Three-index conditions on a few orbitals: 1,1-dichloroethylene (C₂H₂Cl₂) with its H1–C1–C2–Cl1 dihedral at 110°, (8e, 8o)

The model geometry is planar C2v, with these bond lengths in Å: C1–C2 1.32; C2–Cl1, C2–Cl2 1.72; C1–H1, C1–H2 1.07. Angles: Cl1–C2–C1 123°, H1–C1–C2 121°. From there the two halves turn rigidly about C1–C2, until the dihedral H1–C1–C2–Cl1 is 110°. H is the Coulomb Hamiltonian of 8 electrons in the 8 natural orbitals of a ¹A CASSCF/6-31G solution, with 20 inner orbitals (11 a, 9 b) kept full. This finite model is defined by its integrals in double precision, and its lower bounds say nothing about the continuum.

Orbitals (C2 labels; main atomic weights):
1 (a): σ(C1–C2); C1 2s 37%, C2 2p 29%, C2 2s 14%
2 (a): σ(C–C, C–H); C1 2p 43%, H 1s 35%
3 (b): σ(C–H); C1 2p 56%, H 1s 39%
4 (b): mixed; C1 2p 50%, C2 2p 43%
5 (b): π*(C–C, C–Cl); C1 2p 46%, C2 2p 43%
6 (a): σ*(C–H); H 1s 49%, C1 2s 42%
7 (b): σ*(C–H); H 1s 54%, C1 2p 41%
8 (a): σ*(C1–C2); C1 2p 40%, C2 2s 29%

The determinant Φ with occupations |22220000⟩ lies at −995.6366 hartree. E is H's lowest singlet eigenvalue, in millihartree (mEh) from there, and −E will be called the correlation energy. On which orbitals must T1 and T2′ be imposed to mend the DQG lower bound?

Energy bounds are rounded outwards (lower ones down, upper ones up). The gaps and percentages that follow come from the printed numbers.

⟨H⟩ is linear in the one- and two-electron density matrices (the moments), so its minimum under conditions that every state obeys is a lower bound, here certified in interval arithmetic. The minimizing moments are called the optimum. With annihilators a, occupations n = a†a and their total N, ⟨B†B⟩ ≥ 0 for any linear combination B of monomials aa (D), a†a† (Q) or a†a (G). For aaa (T1) or a†aa (T2), the three-electron terms cancel in ⟨B†B + BB†⟩ ≥ 0. T2′ is ⟨B†B + CC†⟩ ≥ 0, where C is of type a†aa and B adds single annihilators to it. The moments are spin-invariant, and obey the sum rules ⟨X(N − 8)⟩ = ⟨XS_z⟩ = 0 for X = 1 or a†a.

Full CI (900 ¹A functions) gives a state Ψ with the leading weights |22220000⟩ 0.870, |22202000⟩ 0.091, |21120110⟩ 0.0043, |12211001⟩ 0.0038, |22020020⟩ 0.0032, |12211100⟩ 0.0032 and occupations 1.983, 1.978, 1.977, 1.796, 0.205, 0.023, 0.020, 0.018. Ψ proves E ≤ −116.874 and is numerically exact, so a lower bound's gap to that is its own slack. DQG gives E ≥ −135.59 in 0.7 s, a gap of 18.716 mEh, or 16% of the correlation energy.

Restricted to k orbitals, T1 and T2′ are matrices with one row for each operator, or k(2k² − k + 1) spin-adapted rows. The DQG optimum, with (uncertified) occupations 1.976, 1.972, 1.974, 1.778, 0.224, 0.027, 0.025, 0.023, violates them by over 10⁻⁵ on 2 of the 28 pairs, 31 of the 56 triples and 69 of the 70 quadruples of orbitals. An eigenvalue is the least value of a condition's mean square over B with coefficients of norm 1. Each line below adds the conditions on one of the most violated sets to DQG, or on all sets of a size at once, as separate matrices.
orbitals | rows | lowest eigenvalue | E ≥ | DQG gap closed
{1,4} | 14 | −0.00047 | −135.58 | 0.1%
{6,8} | 14 | −0.00014 | −135.59 | 0%
{1,2,7} | 48 | −0.0025 | −135.51 | 0.4%
{1,2,8} | 48 | −0.0024 | −135.41 | 1.0%
{1,2,5} | 48 | −0.0023 | −135.55 | 0.2%
{1,2,6,8} | 116 | −0.0087 | −133.22 | 13%
{3,4,5,7} | 116 | −0.0068 | −134.94 | 3.5%
{1,3,6,7} | 116 | −0.0052 | −134.90 | 3.7%
{1,2,5,7} | 116 | −0.0040 | −135.37 | 1.2%
all pairs | 392 | – | −135.58 | 0.1%
all triples | 2688 | – | −134.94 | 3.5%
all quadruples | 8120 | – | −131.13 | 24%

Now grow the best of those quadruples, 1 [σ(C1–C2)], 2 [σ(C–C, C–H)], 6 [σ*(C–H)] and 8 [σ*(C1–C2)], by adding each time the orbital that exposes the lowest eigenvalue. The DQG optimum violates T1 on the set. Take B₁ = a₈↓a₂↑a₁↑, B₂ = a₈↑a₁↓a₁↑ and B₃ = a₈↑a₂↓a₂↑ (braces are anticommutators).
rounded mean of | Ψ | DQG
{B₁†, B₁} = n₁↑n₂↑n₈↓ + (1−n₁↑)(1−n₂↑)(1−n₈↓) = 1 − n₁↑ − n₂↑ − n₈↓ + n₁↑n₂↑ + n₁↑n₈↓ + n₂↑n₈↓ | 0.0038 | 0.0038
{B₂†, B₂} = n₁↑n₁↓n₈↑ + (1−n₁↑)(1−n₁↓)(1−n₈↑) | 0.0045 | 0.0038
{B₃†, B₃} = n₂↑n₂↓n₈↑ + (1−n₂↑)(1−n₂↓)(1−n₈↑) | 0.0072 | 0.0032
{B₁†, B₂} = [n₁↑ + (1−n₁↑)]a†₂↑a†₈↓a₈↑a₁↓ = a†₂↑a†₈↓a₈↑a₁↓ | −0.0015 | −0.0027
{B₁†, B₃} = −[n₂↑ + (1−n₂↑)]a†₁↑a†₈↓a₈↑a₂↓ = −a†₁↑a†₈↓a₈↑a₂↓ | 0.0015 | 0.0027
{B₂†, B₃} = [n₈↑ + (1−n₈↑)]a†₁↑a†₁↓a₂↓a₂↑ = a†₁↑a†₁↓a₂↓a₂↑ | 0.0016 | 0.0018
For B = B₁ + B₂ − B₃, the last column gives ⟨B†B + BB†⟩ = 0.0038 + 0.0038 + 0.0032 − 2×0.0027 − 2×0.0027 − 2×0.0018 = −0.0036, against 0.0063 in Ψ.
The DQG optimum violates T2′ on the set. Take B₁ = a†₆↓a₂↑a₁↑, B₂ = a†₂↓a₆↑a₁↑, B₃ = a†₁↓a₆↑a₂↑ and B₄ = a†₁↓a₈↑a₁↑.
rounded mean of | Ψ | DQG
{B₁†, B₁} = n₁↑n₂↑(1−n₆↓) + (1−n₁↑)(1−n₂↑)n₆↓ = n₆↓ + n₁↑n₂↑ − n₁↑n₆↓ − n₂↑n₆↓ | 0.9755 | 0.9818
{B₂†, B₂} = n₁↑(1−n₂↓)n₆↑ + (1−n₁↑)n₂↓(1−n₆↑) | 0.0093 | 0.0080
{B₃†, B₃} = (1−n₁↓)n₂↑n₆↑ + n₁↓(1−n₂↑)(1−n₆↑) | 0.0073 | 0.0050
{B₄†, B₄} = n₁↑(1−n₁↓)n₈↑ + (1−n₁↑)n₁↓(1−n₈↑) | 0.0049 | 0.0039
{B₁†, B₂} = −[n₁↑ + (1−n₁↑)]a†₂↑a†₂↓a₆↓a₆↑ = −a†₂↑a†₂↓a₆↓a₆↑ | 0.0445 | 0.0471
{B₁†, B₃} = [n₂↑ + (1−n₂↑)]a†₁↑a†₁↓a₆↓a₆↑ = a†₁↑a†₁↓a₆↓a₆↑ | −0.0146 | 0.0078
{B₁†, B₄} = −[n₁↑ + (1−n₁↑)]a†₁↓a†₂↑a₈↑a₆↓ = −a†₁↓a†₂↑a₈↑a₆↓ | 0.0145 | 0.0381
{B₂†, B₃} = −[n₆↑ + (1−n₆↑)]a†₁↑a†₁↓a₂↓a₂↑ = −a†₁↑a†₁↓a₂↓a₂↑ | −0.0016 | −0.0018
{B₂†, B₄} = −[n₁↑ + (1−n₁↑)]a†₁↓a†₆↑a₈↑a₂↓ = −a†₁↓a†₆↑a₈↑a₂↓ | −0.0003 | 0.0003
{B₃†, B₄} = [(1−n₁↓) + n₁↓]a†₂↑a†₆↑a₈↑a₁↑ = a†₂↑a†₆↑a₈↑a₁↑ | −0.0026 | −0.0033
For B = B₁ − 5B₂ − 9B₃ − 11B₄, the last column gives ⟨B†B + BB†⟩ = 0.9818 + 25×0.0080 + 81×0.0050 + 121×0.0039 − 10×0.0471 − 18×0.0078 − 22×0.0381 − 90×0.0018 + 110×0.0003 − 198×0.0033 = −0.1733, against 1.1992 in Ψ. With 116 rows on {1,2,6,8} (0.8 s), E ≥ −133.22: 13% of the DQG gap is closed.

Adding orbital 3, 4, 5 or 7 would expose an eigenvalue of −0.0035, −0.0017, −0.0017 or −0.0036, so 7 [σ*(C–H)] is next. The previous optimum violates T1 on the enlarged set. Take B₁ = a₈↑a₇↓a₂↑, B₂ = a₈↑a₇↑a₁↓ and B₃ = a₈↑a₇↓a₁↑.
rounded mean of | Ψ | optimum
{B₁†, B₁} = n₂↑n₇↓n₈↑ + (1−n₂↑)(1−n₇↓)(1−n₈↑) = 1 − n₂↑ − n₇↓ − n₈↑ + n₂↑n₇↓ + n₂↑n₈↑ + n₇↓n₈↑ | 0.00593 | 0.00575
{B₂†, B₂} = n₁↓n₇↑n₈↑ + (1−n₁↓)(1−n₇↑)(1−n₈↑) | 0.00454 | 0.00261
{B₃†, B₃} = n₁↑n₇↓n₈↑ + (1−n₁↑)(1−n₇↓)(1−n₈↑) | 0.00421 | 0.00185
{B₁†, B₂} = [n₈↑ + (1−n₈↑)]a†₂↑a†₇↓a₇↑a₁↓ = a†₂↑a†₇↓a₇↑a₁↓ | −0.00024 | −0.00035
{B₁†, B₃} = [n₇↓n₈↑ − (1−n₇↓)(1−n₈↑)]a†₂↑a₁↑ = −(1 − n₇↓ − n₈↑)a†₂↑a₁↑ | −0.00244 | −0.00297
{B₂†, B₃} = [n₈↑ + (1−n₈↑)]a†₁↓a†₇↑a₇↓a₁↑ = a†₁↓a†₇↑a₇↓a₁↑ | 0.00031 | 0.00154
For B = B₁ − B₂ + 2B₃, the last column gives ⟨B†B + BB†⟩ = 0.00575 + 0.00261 + 4×0.00185 + 2×0.00035 − 4×0.00297 − 4×0.00154 = −0.00158, against 0.01679 in Ψ.
The previous optimum violates T2′ on the enlarged set. Take B₁ = a†₆↓a₇↑a₂↓ and B₂ = a†₇↓a₆↑a₂↓.
rounded mean of | Ψ | optimum
{B₁†, B₁} = n₂↓(1−n₆↓)n₇↑ + (1−n₂↓)n₆↓(1−n₇↑) = n₆↓ − n₂↓n₆↓ + n₂↓n₇↑ − n₆↓n₇↑ | 0.0093 | 0.0084
{B₂†, B₂} = n₂↓n₆↑(1−n₇↓) + (1−n₂↓)(1−n₆↑)n₇↓ | 0.0055 | 0.0023
{B₁†, B₂} = −[n₂↓ + (1−n₂↓)]a†₇↑a†₇↓a₆↓a₆↑ = −a†₇↑a†₇↓a₆↓a₆↑ | −0.0037 | −0.0049
In the last column the cross term's size exceeds the Cauchy–Schwarz limit √(0.0084×0.0023) = 0.0044. For B = B₁ + 2B₂, ⟨B†B + BB†⟩ = 0.0084 + 4×0.0023 − 4×0.0049 = −0.0020, against 0.0165 in Ψ. With 230 rows on {1,2,6,7,8} (1.0 s), E ≥ −132.20: 18% of the DQG gap is closed.

Adding orbital 3, 4 or 5 would expose an eigenvalue of −0.0062, −0.0028 or −0.0034, so 3 [σ(C–H)] is next. The previous optimum violates T1 on the enlarged set. Take B₁ = a₇↑a₆↓a₃↑ and B₂ = a₇↑a₆↑a₃↓.
rounded mean of | Ψ | optimum
{B₁†, B₁} = n₃↑n₆↓n₇↑ + (1−n₃↑)(1−n₆↓)(1−n₇↑) = 1 − n₃↑ − n₆↓ − n₇↑ + n₃↑n₆↓ + n₃↑n₇↑ + n₆↓n₇↑ | 0.0040 | 0.0014
{B₂†, B₂} = n₃↓n₆↑n₇↑ + (1−n₃↓)(1−n₆↑)(1−n₇↑) | 0.0022 | −0.0001
{B₁†, B₂} = [n₇↑ + (1−n₇↑)]a†₃↑a†₆↓a₆↑a₃↓ = a†₃↑a†₆↓a₆↑a₃↓ | 0.0006 | 0.0013
The last column's −0.0001 for B₂ is already impossible, and the cross term makes it worse. For B = B₁ − B₂, ⟨B†B + BB†⟩ = 0.0014 − 0.0001 − 2×0.0013 = −0.0013, against 0.0050 in Ψ.
The previous optimum violates T2′ on the enlarged set. Take B₁ = a†₃↓a₇↑a₂↑ and B₂ = a†₂↓a₇↑a₃↑.
rounded mean of | Ψ | optimum
{B₁†, B₁} = n₂↑(1−n₃↓)n₇↑ + (1−n₂↑)n₃↓(1−n₇↑) = n₃↓ − n₂↑n₃↓ + n₂↑n₇↑ − n₃↓n₇↑ | 0.0123 | 0.0121
{B₂†, B₂} = (1−n₂↓)n₃↑n₇↑ + n₂↓(1−n₃↑)(1−n₇↑) | 0.0037 | 0.0007
{B₁†, B₂} = −[n₇↑ + (1−n₇↑)]a†₂↑a†₂↓a₃↓a₃↑ = −a†₂↑a†₂↓a₃↓a₃↑ | −0.0036 | −0.0049
In the last column the cross term's size exceeds the Cauchy–Schwarz limit √(0.0121×0.0007) = 0.0029. For B = B₁ + 2B₂, ⟨B†B + BB†⟩ = 0.0121 + 4×0.0007 − 4×0.0049 = −0.0047, against 0.0127 in Ψ. With 402 rows on {1,2,3,6,7,8} (1.6 s), E ≥ −127.37: 44% of the DQG gap is closed.

Adding orbital 4 or 5 would expose an eigenvalue of −0.0034 or −0.0038, so 5 [π*(C–C, C–Cl)] is next. With 644 rows on {1,2,3,5,6,7,8} (3.3 s), E ≥ −124.46: 59% of the DQG gap is closed.

Orbital 4 [mixed] comes last. With 968 rows on {1,2,3,4,5,6,7,8} (9.4 s), E ≥ −117.210: 98% of the DQG gap is closed, and 0.336 mEh (0.29% of the correlation energy) is left.

So 7 of the 8 orbitals, with 67% of the rows, bring 61% of what all 8 gain.